The occupation of 24a in 2-oxazolidinone from density matrices under an energy cap

2-Oxazolidinone, C₃H₅NO₂, has the SMILES O=C1NCCO1, whose order numbers its heavy atoms. The conformer taken has these (x, y, z) in Å: O1 (0.07, 0.07, −2.65), C2 (0, −0.03, −1.45), N3 (−0.22, 0.97, −0.52), C4 (0.11, 0.51, 0.82), C5 (−0.11, −1.00, 0.63), O6 (0.12, −1.22, −0.77), H on N3 (−0.02, 1.92, −0.82), H on C4 (−0.55, 0.94, 1.58), H on C4 (1.15, 0.74, 1.10), H on C5 (0.58, −1.62, 1.20), H on C5 (−1.14, −1.29, 0.87). Ĥ is the Coulomb Hamiltonian of 8 electrons (38 more are frozen) in 8 orbitals: 20a² 21a² 22a² 23a² of Hartree–Fock (RHF) in cc-pVDZ, and the lowest 4 of the 12 virtual combinations closest to the STO-3G space. Its rounded integrals define a finite-basis problem, not the continuum one. Energies are in mEh, with totals counted from E(RHF) = −320.732 Eh. The Fock levels are 20a −528 (34% on O6), 21a −455 (46% on O6), 22a −448 (76% on O1), 23a −412 (58% on N3), 24a 289 (60% on C2), 25a 448 (40% on C5), 26a 500 (38% on C4) and 27a 517 (44% on H). Percentages are uncertified weights of orbitals on atoms (all H together) and, below, of vectors in excitations i → a of the RHF determinant (only the largest are listed).

ψ is the lowest of 1764 ¹A states (in C₁), and A is the occupation of 24a, the number of electrons in that orbital. Operators are projected on these states. Enclose ⟨A⟩ in ψ by semidefinite programs over the 1108 elements of the one- and two-electron density matrices, given the electron number N, the spin S and an upper bound U on the energy. Bounds are rounded outwards. Widths are taken from the printed bounds; other table entries, intermediate steps and diagnostics use unrounded values.

The one-electron matrix of A has the rounded eigenvalues 0 (×7), 1. Filling the unrounded ones from either end with 4 pairs gives A₋ = 0 ≤ A ≤ A₊ = 2. Every state has ⟨O†O⟩ ≥ 0 for O ~ aa (D), a†a† (Q) and a†a (G), and ⟨O†O + OO†⟩ ≥ 0 for aaa (T1). For O ~ a†a that keep its spin and spatial symmetry, the eigenstate ψ also obeys 28 Brillouin equations ⟨[Ĥ, O]⟩ = 0 (B) and, being the lowest, stability, ⟨[O†, [Ĥ, O]]⟩ ≥ 0 (St). So ⟨A⟩ lies between the extremes of A over all density matrices that pass these tests and have ⟨Ĥ⟩ ≤ U; no gap is needed. With U = −13.71, from full CI, verified dual solutions give these intervals, whose widths are in units of 0.0175, the distance from RHF's 0 to the uncertified true 0.0175:
conditions | largest block | seconds | energy ≥ | ⟨A⟩ | width
D and occupations ≤ 2 | 36 | 1.1 | −2540 | [A₋, A₊] | 110
DQ | 36 | 2.0 | −38 | [0.00, 0.18] | 10
DQG | 64 | 3.8 | −15.9 | [0.005, 0.040] | 2.0
DQG + B | 64 | 4.0 | −15.9 | [0.005, 0.040] | 2.0
DQG + T1 | 168 | 11 | −14.47 | [0.009, 0.030] | 1.2
DQG + T1 + B | 168 | 11 | −14.47 | [0.009, 0.030] | 1.2

B removes under 3% of the DQG width. It cannot raise the energy bound, since the relaxed set is closed under orbital rotations. T1 takes the distance from that bound to U from 2.19 to 0.76, for which a square-root law predicts a width of 0.035×√(0.76/2.19) ≈ 0.021; it is 0.021. Keeping occupations between 0 and 2, DQG + B gives [0.004, 0.047] without D, [0.003, 0.057] without Q and [0.00, 0.18] without G.

On states of this N and S, with the squares O†O sorted by O's spin, the DQG certificates read, with rounded multipliers, A − 0.005 ⪰ 0.00205(U − Ĥ) + squares, whose mean in ψ includes 50% from singlet G, 18% from singlet D and 14% from triplet G; and 0.040 − A ⪰ 0.00598(U − Ĥ) + squares, whose mean in ψ includes 48% from singlet G, 19% from triplet G and 16% from singlet D. DQG's extreme one-electron density matrices (uncertified) differ most in:
element | of A | at the minimum | in ψ | at the maximum
24a | 1 | 0.005 | 0.017 | 0.040
22a–24a | 0 | 0.002 | 0.007 | 0.021
23a | 0 | 1.996 | 1.991 | 1.978
21a–23a | 0 | 0.001 | 0.007 | 0.016
The minimum has |⟨[Ĥ, O]⟩| = 1.6 for the rotation of 22a into 24a, and a violated doublet T1 condition, led by a(21a) a(21a) a(24a). The maximum has |⟨[Ĥ, O]⟩| = 7.1 for the rotation of 22a into 24a, and a violated doublet T1 condition, led by a(20a) a(20a) a(25a).

Looser caps give these intervals, beside the extremes over genuine states under the same cap:
cap U | all ¹A states (uncertified) | DQG | DQG + B | DQG + B + St
none | – | [A₋, A₊] | [A₋, A₊] | [A₋, 1.71]
0 (RHF) | [0.000, 0.087] | [A₋, 0.098] | [A₋, 0.097] | [A₋, 0.097]
−13.5 (CISD) | [0.013, 0.023] | [0.005, 0.042] | [0.005, 0.041] | [0.005, 0.041]
−13.71 (full CI) | [0.0163, 0.0187] | [0.005, 0.040] | [0.005, 0.040] | [0.005, 0.040]

With no cap, B and St leave 86% of DQG's interval, and B alone 100%.